Cutting planes from counting electrons and coupling spins: 9 electrons in 7 orbitals of ON···H···H with H1 1.10 Å from N and 1.48 Å from H4

The reacting complex ON···H···H, with H1 1.10 Å from N and 1.48 Å from H4, in a straight line. It lies in the xy plane. Bond lengths in Å: N–O 1.20. We keep 9 electrons in 7 localized ROHF/6-31G* orbitals of the doublet, and freeze the other 8. Filled in the mean field: 1 = sp(N), 2 = p(O), 3 = πz(N–O), 4 = σ(H1–N). Half filled: 5 = s(H4). Empty: 6 = πz*(N–O), 7 = σ*(H1–N).

H = Σ h_pq E_pq + ½ Σ (pq|rs)(E_pq E_rs − δ_qr E_ps), where E_pq = a_p†a_q + b_p†b_q, and a and b annihilate up and down electrons. Our bounds are for this finite model, defined by these rounded integrals, with h_pq = h_qp, (pq|rs) = (qp|rs) = (rs|pq) and all others zero. Repulsion integrals under 15 were replaced by their mean field. All energies are in millihartree.
h11 = −4231, h22 = −4002, h33 = −4171, h44 = −4319, h55 = −2278, h66 = −4025, h77 = −3267, h12 = 95, h14 = −238, h15 = −96, h17 = 53, h24 = −190, h25 = −87, h27 = 8, h36 = −135, h45 = 311, h47 = 492, h57 = −423
(11|11) = 796, (11|22) = 340, (11|33) = 450, (11|44) = 507, (11|55) = 215, (11|66) = 547, (11|77) = 488, (22|22) = 787, (22|33) = 572, (22|44) = 331, (22|55) = 186, (22|66) = 530, (22|77) = 322, (33|33) = 581, (33|44) = 413, (33|55) = 195, (33|66) = 571, (33|77) = 388, (44|44) = 738, (44|55) = 300, (44|66) = 477, (44|77) = 658, (55|55) = 597, (55|66) = 206, (55|77) = 335, (66|66) = 613, (66|77) = 447, (77|77) = 642
(13|13) = 29, (14|14) = 27, (16|16) = 62, (17|17) = 34, (23|23) = 24, (26|26) = 17, (27|27) = 15, (34|34) = 16, (36|36) = 184, (45|45) = 26, (46|46) = 27, (47|47) = 169, (57|57) = 39, (67|67) = 18
(11|14) = 19, (11|15) = 50, (11|24) = 16, (11|27) = −23, (11|36) = 154, (11|45) = −66, (11|47) = −137, (11|57) = 70, (22|15) = 17, (22|17) = 16, (22|24) = 18, (22|25) = 58, (22|27) = 59, (22|36) = −167, (22|45) = −31, (22|47) = −46, (22|57) = 42, (33|15) = 23, (33|24) = 20, (33|25) = 32, (33|27) = 20, (33|36) = −54, (33|45) = −47, (33|47) = −84, (33|57) = 53, (44|14) = 37, (44|17) = −51, (44|27) = −41, (44|36) = 118, (44|45) = −73, (44|47) = −31, (44|57) = 65, (55|15) = −33, (55|25) = −35, (55|36) = 23, (55|45) = 50, (55|47) = 35, (55|57) = −80, (66|14) = 16, (66|15) = 27, (66|24) = 18, (66|25) = 27, (66|45) = −59, (66|47) = −114, (66|57) = 63, (77|14) = 21, (77|17) = −40, (77|27) = −41, (77|36) = 102, (77|45) = −48, (77|57) = 50
(13|16) = 42, (14|17) = −26, (14|36) = 16, (14|47) = −17, (15|47) = −15, (16|34) = 15, (16|46) = 22, (16|67) = −15, (23|26) = −19, (24|47) = −22, (25|36) = −22, (27|36) = −36, (34|46) = 20, (36|45) = −21, (36|47) = −46, (36|57) = 16, (45|47) = 37, (45|57) = −24, (46|67) = −20, (47|57) = −26

How far can a lower bound on the energy E of the lowest doublet be raised by linear inequalities that can be derived by hand, with no new matrix conditions? The variational 2-RDM (two-electron reduced density matrix) lower bound, or bootstrap, is a semidefinite program. Its unknowns are the one- and two-body moments (expectation values), and it minimizes ⟨H⟩ under conditions that the true state meets. The moments that it finds, the minimizer, need not be those of any state. They can be taken real, and averaged over spin rotations and the changes of orbitals' signs that leave H unchanged. For an open shell, averaging over rotations makes the program smaller but the bound weaker. We start with the sum rules ⟨N⟩ = 9, ⟨E_pq N⟩ = 9⟨E_pq⟩ and ⟨S²⟩ = ¾, and with ⟨O†O⟩ ≥ 0 for every O that removes two electrons (the P condition), adds two (Q) or moves one (G). At each step we try several further conditions, and keep the cheapest that gains at least two thirds as much as the best.

For orbital 1, say, n1 = E11, m1 = 2 − n1, q1 = n1 − 1, S1 is its spin, and z1, s1 and d1 project on zero, single and double occupation. A configuration lists the number of electrons in each orbital. The upper bound comes from a truncated configuration-interaction (CI) trial state, here multireference CISD (up to two electrons moved from 2222100 or 2202120), at −20869.585. Its main configurations, with their weights rounded down, are 2222100 92.7%, 2202120 4.5%, 2220102 0.82%, 0222120 0.24%, 2221101 0.21%, 2112111 0.20%. We build several such states with the help of full CI, which is affordable here, and pick one with a small error. Full CI also guides the search, by showing how much is left to gain. Numbers are computed in floating point unless they are called proved. Proved bounds are rounded outwards. Unproved energies and gains can be off by 1 in their last digit, as we round them so that they add up. Working uses the printed numbers, an expectation value given without working uses the unrounded moments, and a 0 may be a small number rounded.

Step 1. P, Q and G give −20884.595, which leaves a gap of 15.010. We show a few of the moments, rounded, in units of 10⁻³. We mostly pick ones that differ a lot from the trial state's, or that a test below depends on.
moment | meaning | trial state | minimizer
d7 | σ*(H1–N) doubly occupied | 10 | 18
m2 | holes in p(O) | 7 | 109
n6 | electrons in πz*(N–O) | 105 | 299
S2·S5 | spin correlation of p(O) and s(H4) | 0 | −66
S5·S7 | spin correlation of s(H4) and σ*(H1–N) | −3 | −25
E21 | an electron from sp(N) to p(O) | −4 | −75
E41 | an electron from sp(N) to σ(H1–N) | 5 | 51
Against the trial state, the minimizer changes the terms of H that move no electrons by +84.05. Among the others, it saves most on moving an electron from sp(N) to σ(H1–N) (−15.02), then an electron from sp(N) to p(O) (−13.61), then an electron from πz(N–O) to πz*(N–O) (−12.11).

To find the numbered tests, we scan thousands of simple inequalities at the minimizer, and pick a few that it breaks, favouring short ones with a large estimated gain.

(1) While σ*(H1–N) holds one electron, the other orbitals have spin 0 or 1, to make ½ in all. Then S7·S = ½(S² + S7² − (S − S7)²) is ¾ or −¼. So S7·S ≥ −¼ s7.
⟨S7·S⟩ = ⟨¾ s7 + S1·S7 + S2·S7 + S3·S7 + S4·S7 + S5·S7 + S6·S7⟩ = ¾(7) + 0 + (−4) + 0 + (−1) + (−25) + 2 = −22.75
⟨¼ s7 + S7·S⟩ = ¼(7) + (−22.75) = −21, which is impossible. The trial state gives 3.4.

(2) The spin of s(H4) can couple to σ*(H1–N) only while that holds one electron, and S5·S7 is −¾ in a singlet and ¼ in a triplet. So S5·S7 ≥ −¾ s7.
⟨¾ s7 + S5·S7⟩ = ¾(7) + (−25) = −19.75, which is impossible. The trial state gives 3.9. Mixing in 19.75/23.65 ≈ 84% of the trial state would repair it, so alone it can close at most that much of the gap.

(3) The spin of σ*(H1–N) can't pair fully with p(O) and s(H4) at once. They have spin j ≤ 1, and its product with a spin ½ is at least −(j + 1)/2. So S7·(S2 + S5) ≥ −s7.
⟨s7 + S2·S7 + S5·S7⟩ = 7 + (−4) + (−25) = −22, which is impossible. The trial state gives 4.2. So alone it can close at most 22/26.2 ≈ 84% of the gap.

A condition's cost is its number of Lagrange multipliers: one for an equation or inequality, and r(r + 1)/2 for each spin block with r rows, which makes 3724 for P, Q and G. Its gain is the rise in the bound when we add it and solve again.
condition | cost | gain
(1) alone | 1 | 0.834
(2) alone | 1 | 1.100
(3) alone | 1 | 1.188
(1), (2) and (3) | 3 | 1.196
(1) for every choice of orbitals | 7 | 0.837
(2) for every choice of orbitals | 42 | 1.245
(3) for every choice of orbitals | 105 | 1.207
We keep (3) alone, and the gap falls to 13.822.

Step 2.
moment | meaning | trial state | minimizer
n6 | electrons in πz*(N–O) | 105 | 308
z4 | σ(H1–N) empty | 10 | 16
S2·S5 | spin correlation of p(O) and s(H4) | 0 | −67
S4·S5 | spin correlation of σ(H1–N) and s(H4) | −1 | −31
E41 | an electron from sp(N) to σ(H1–N) | 5 | 50

(4) W = 3 S4·S5 − S4·S6 vanishes unless σ(H1–N) has an unpaired electron. If only orbital 5 has one too, W ≥ −9/4, and if only 6 has, W ≥ −¼. If both have, W is ½ in the quartet and −½ ± ½√13 in the doublets. So, rounding down, W ≥ −(19/8) s4.
⟨(19/8) s4 + 3 S4·S5 − S4·S6⟩ = (19/8)(33) + 3(−31) − 6 ≈ −20.6, which is impossible. The trial state gives 13.2. So alone it can close at most 20.6/33.8 ≈ 61% of the gap.

(5) An odd number of electrons in σ(H1–N), s(H4) and σ*(H1–N) leaves a net spin. With Y = m4 − q5 − n7 and T = S4 + S5 + S7, Y + 2Tz is odd, so its square is at least 1, and averaging over rotations gives 3Y² + 4T² ≥ 3.
⟨Y²⟩ = ⟨1 + m4 + n7 + 2 z4 − s5 + 2 d7 − 2 m4q5 − 2 m4n7 + 2 q5n7⟩ = 1000 + 66 + 41 + 2(16) − 955 + 2(16) − 2(5) − 2(70) + 2(1) = 68
⟨T²⟩ = ⟨¾ s4 + ¾ s5 + ¾ s7 + 2 S4·S5 + 2 S4·S7 + 2 S5·S7⟩ = ¾(33) + ¾(955) + ¾(8) + 2(−31) + 2(−1) + 2(−6) = 671
⟨3Y² + 4T² − 3⟩ = 3(68) + 4(671) − 3000 = −112, which is impossible. The trial state gives 23.3. So alone it can close at most 112/135.3 ≈ 83% of the gap.

condition | cost | gain
(4) alone | 1 | 0.127
(5) alone | 1 | 0.580
(2) alone | 1 | 0.008
(5) for every choice of orbitals | 35 | 0.684
(2) for every choice of orbitals | 42 | 0.138
(4) for every choice of orbitals | 210 | 0.163
The last addition has cut the gain of (2) from 1.100 to 0.008. We keep (5) alone, and the gap falls to 13.242.

Step 3. The unit is now 10⁻⁴.
moment | meaning | trial state | minimizer
n6 | electrons in πz*(N–O) | 1055 | 3202
m2n6 | holes in p(O) times electrons in πz*(N–O) | 62 | 1276
m4n7 | holes in σ(H1–N) times electrons in σ*(H1–N) | 427 | 675
S1·S5 | spin correlation of sp(N) and s(H4) | 0 | −513
E41 | an electron from sp(N) to σ(H1–N) | 52 | 514

(6) W = 5 S1·S5 − 3 S1·S6 vanishes unless sp(N) has an unpaired electron. If only orbital 5 has one too, W ≥ −15/4, and if only 6 has, W ≥ −¾. If both have, W is ½ in the quartet and −4 or 3 in the doublets. So W ≥ −4 s1.
⟨4 s1 + 5 S1·S5 − 3 S1·S6⟩ = 4(669) + 5(−513) − 3(93) = −168, which is impossible. The trial state gives 112. So alone it can close at most 168/280 ≈ 60% of the gap.

(7) X = m2 + m4 − n7, or 4 less the electrons in p(O), σ(H1–N) and σ*(H1–N), takes integer values, so X² ≥ X.
⟨X⟩ = ⟨m2 + m4 − n7⟩ = 1129 + 655 − 398 = 1386
⟨X²⟩ = ⟨m2 + m4 + n7 + 2 z2 + 2 z4 + 2 d7 + 2 m2m4 − 2 m2n7 − 2 m4n7⟩ = 1129 + 655 + 398 + 2(26) + 2(152) + 2(163) + 2(145) − 2(239) − 2(675) = 1326
⟨½X(X − 1)⟩ = ½(1326) − ½(1386) = −30, which is impossible. The trial state gives 28.7. So alone it can close at most 30/58.7 ≈ 51% of the gap.

(8) An odd number of electrons in sp(N), p(O) and πz(N–O) leaves a net spin. With Y = m1 + m2 + m3 − 2 n6 + 1 and T = S1 + S2 + S3, Y + 2Tz is odd, so 3Y² + 4T² ≥ 3.
⟨Y²⟩ = ⟨1 + 3 m1 + 3 m2 + 3 m3 + 2 z1 + 2 z2 + 2 z3 + 8 d6 + 2 m1m2 + 2 m1m3 − 4 m1n6 + 2 m2m3 − 4 m2n6 − 4 m3n6⟩ = 10000 + 3(813) + 3(1129) + 3(906) + 2(72) + 2(26) + 2(422) + 8(410) + 2(157) + 2(80) − 4(961) + 2(137) − 4(1276) − 4(1730) = 7744
⟨T²⟩ = ⟨¾ s1 + ¾ s2 + ¾ s3 + 2 S1·S2 + 2 S1·S3 + 2 S2·S3⟩ = ¾(669) + ¾(1076) + ¾(62) + 2(−90) + 2(−7) + 2(10) ≈ 1181
⟨3Y² + 4T² − 3⟩ = 3(7744) + 4(1181) − 30000 = −2044, which is impossible. The trial state gives 815. So alone it can close at most 2044/2859 ≈ 71% of the gap.

A triangle inequality says that the probabilities of an occupation pattern on three spin orbitals and of its opposite have a nonnegative sum.
condition | cost | gain
(6) alone | 1 | 0.032
(7) alone | 1 | 0.026
(8) alone | 1 | 0.413
(6), (7) and (8) | 3 | 0.414
(7) for every choice of orbitals | 35 | 0.045
(2) for every choice of orbitals | 42 | 0.012
(6) for every choice of orbitals | 210 | 0.037
(4) for every choice of orbitals | 210 | 0.013
all triangle inequalities | 728 | 0.116
We keep (8) alone, and the gap falls to 12.829.

Step 4. The unit is now 10⁻³.
moment | meaning | trial state | minimizer
n6 | electrons in πz*(N–O) | 105 | 283
m2n7 | holes in p(O) times electrons in σ*(H1–N) | 4 | 24
m4n7 | holes in σ(H1–N) times electrons in σ*(H1–N) | 43 | 68
S2·S5 | spin correlation of p(O) and s(H4) | 0 | −62
E41 | an electron from sp(N) to σ(H1–N) | 5 | 46
Against the trial state, the minimizer changes the terms of H that move no electrons by +72.64. Among the others, it saves most on moving an electron from sp(N) to σ(H1–N) (−13.76), then an electron from sp(N) to p(O) (−12.71), then an electron from πz(N–O) to πz*(N–O) (−11.24).

(9) An odd number of electrons in sp(N), p(O), σ(H1–N) and σ*(H1–N) leaves a net spin. With Y = m1 + m2 + m4 − n7 − 1 and T = S1 + S2 + S4 + S7, Y + 2Tz is odd, so 3Y² + 4T² ≥ 3.
⟨Y²⟩ = ⟨1 − m1 − m2 − m4 + 3 n7 + 2 z1 + 2 z2 + 2 z4 + 2 d7 + 2 m1m2 + 2 m1m4 − 2 m1n7 + 2 m2m4 − 2 m2n7 − 2 m4n7⟩ = 1000 − 73 − 101 − 62 + 3(42) + 2(7) + 2(2) + 2(16) + 2(16) + 2(11) + 2(11) − 2(23) + 2(15) − 2(24) − 2(68) = 816
⟨T²⟩ = ⟨¾ s1 + ¾ s2 + ¾ s4 + ¾ s7 + 2 S1·S2 + 2 S1·S4 + 2 S1·S7 + 2 S2·S4 + 2 S2·S7 + 2 S4·S7⟩ = ¾(60) + ¾(96) + ¾(31) + ¾(9) + 2(−4) + 2(−1) + 2(0) + 2(−4) + 2(−3) + 2(−1) = 121
⟨3Y² + 4T² − 3⟩ = 3(816) + 4(121) − 3000 = −68, which is impossible. The trial state gives 27.9. So alone it can close at most 68/95.9 ≈ 71% of the gap.

condition | cost | gain
(9) alone | 1 | 0.194
(7) for every choice of orbitals | 35 | 0.001
all triangle inequalities | 728 | 0.039
We keep (9) alone, and the gap falls to 12.635.

Step 5. The unit is now 10⁻⁴.
moment | meaning | trial state | minimizer
m3 | holes in πz(N–O) | 984 | 906
n6 | electrons in πz*(N–O) | 1055 | 2714
S1·S5 | spin correlation of sp(N) and s(H4) | 0 | −405
S2·S5 | spin correlation of p(O) and s(H4) | 4 | −584
E41 | an electron from sp(N) to σ(H1–N) | 52 | 430

(10) The spin of πz*(N–O) can couple to πz(N–O) only while that holds one electron. So S3·S6 ≥ −¾ s3.
⟨¾ s3 + S3·S6⟩ = ¾(65) + (−70) = −21.25, which is impossible. The trial state gives 0.1.

(11) An odd number of electrons in sp(N), σ(H1–N), s(H4) and σ*(H1–N) leaves a net spin. With Y = m1 + m4 − q5 − n7 and T = S1 + S4 + S5 + S7, Y + 2Tz is odd, so 3Y² + 4T² ≥ 3.
⟨Y²⟩ = ⟨1 + m1 + m4 + n7 + 2 z1 + 2 z4 − s5 + 2 d7 + 2 m1m4 − 2 m1q5 − 2 m1n7 − 2 m4q5 − 2 m4n7 + 2 q5n7⟩ = 10000 + 698 + 593 + 417 + 2(67) + 2(154) − 9575 + 2(163) + 2(122) − 2(127) − 2(223) − 2(47) − 2(676) + 2(16) = 1031
⟨T²⟩ = ⟨¾ s1 + ¾ s4 + ¾ s5 + ¾ s7 + 2 S1·S4 + 2 S1·S5 + 2 S1·S7 + 2 S4·S5 + 2 S4·S7 + 2 S5·S7⟩ = ¾(565) + ¾(285) + ¾(9575) + ¾(92) + 2(−1) + 2(−405) + 2(3) + 2(−156) + 2(−8) + 2(−64) ≈ 6626
⟨3Y² + 4T² − 3⟩ = 3(1031) + 4(6626) − 30000 = −403, which is impossible. The trial state gives 486. So alone it can close at most 403/889 ≈ 45% of the gap.

condition | cost | gain
(10) alone | 1 | 0.035
(11) alone | 1 | 0.147
(10) and (11) | 2 | 0.192
(7) for every choice of orbitals | 35 | 0.000
(10) for every choice of orbitals | 42 | 0.035
all triangle inequalities | 728 | 0.035
We keep (11) alone, and the gap falls to 12.488.

Erdahl's T1 condition is ⟨O†O + OO†⟩ ≥ 0 for any sum O of products of three annihilators. The three-body terms cancel. T2 is like T1, but for products of a creator followed by two annihilators. T2′ extends T2 by letting each of its two squares add its own single annihilators, on any of the same orbitals, to O.
These five additions cost 5, and close 17% of the gap. Leaving out each addition in turn would lose 0.178, 0.179, 0.234, 0.107 and 0.147. For comparison, P, Q and G would leave 8.599 with all of T1 at a cost of 6958, or 1.140 with all of T2′ at a cost of 74781. On top of all of T2′, our inequalities would add next to nothing.

For the member of the multiplet with Sz = S, which S₊ annihilates, instead of the average over rotations, P, Q and G alone would cost 10675 and leave an energy gap of 8.367.

For the conditions that we kept, the Lagrange multipliers write H as a constant plus terms with nonnegative expectation values (a sum-of-squares certificate, too long to print). Rounding them and the trial state, checking in exact arithmetic and rounding the result outwards proves −20882.073 ≤ E ≤ −20869.584.
Evaluating the certificate in the trial state shows where the remaining gap is, rounded so as to add up: 0.721 in P, 4.107 in Q, 6.618 in G, 0.248 in (3), 0.133 in (5), 0.269 in (8), 0.107 in (9) and 0.285 in (11). Full CI gives −20870.029, so 0.444 of the gap is the trial state's own error.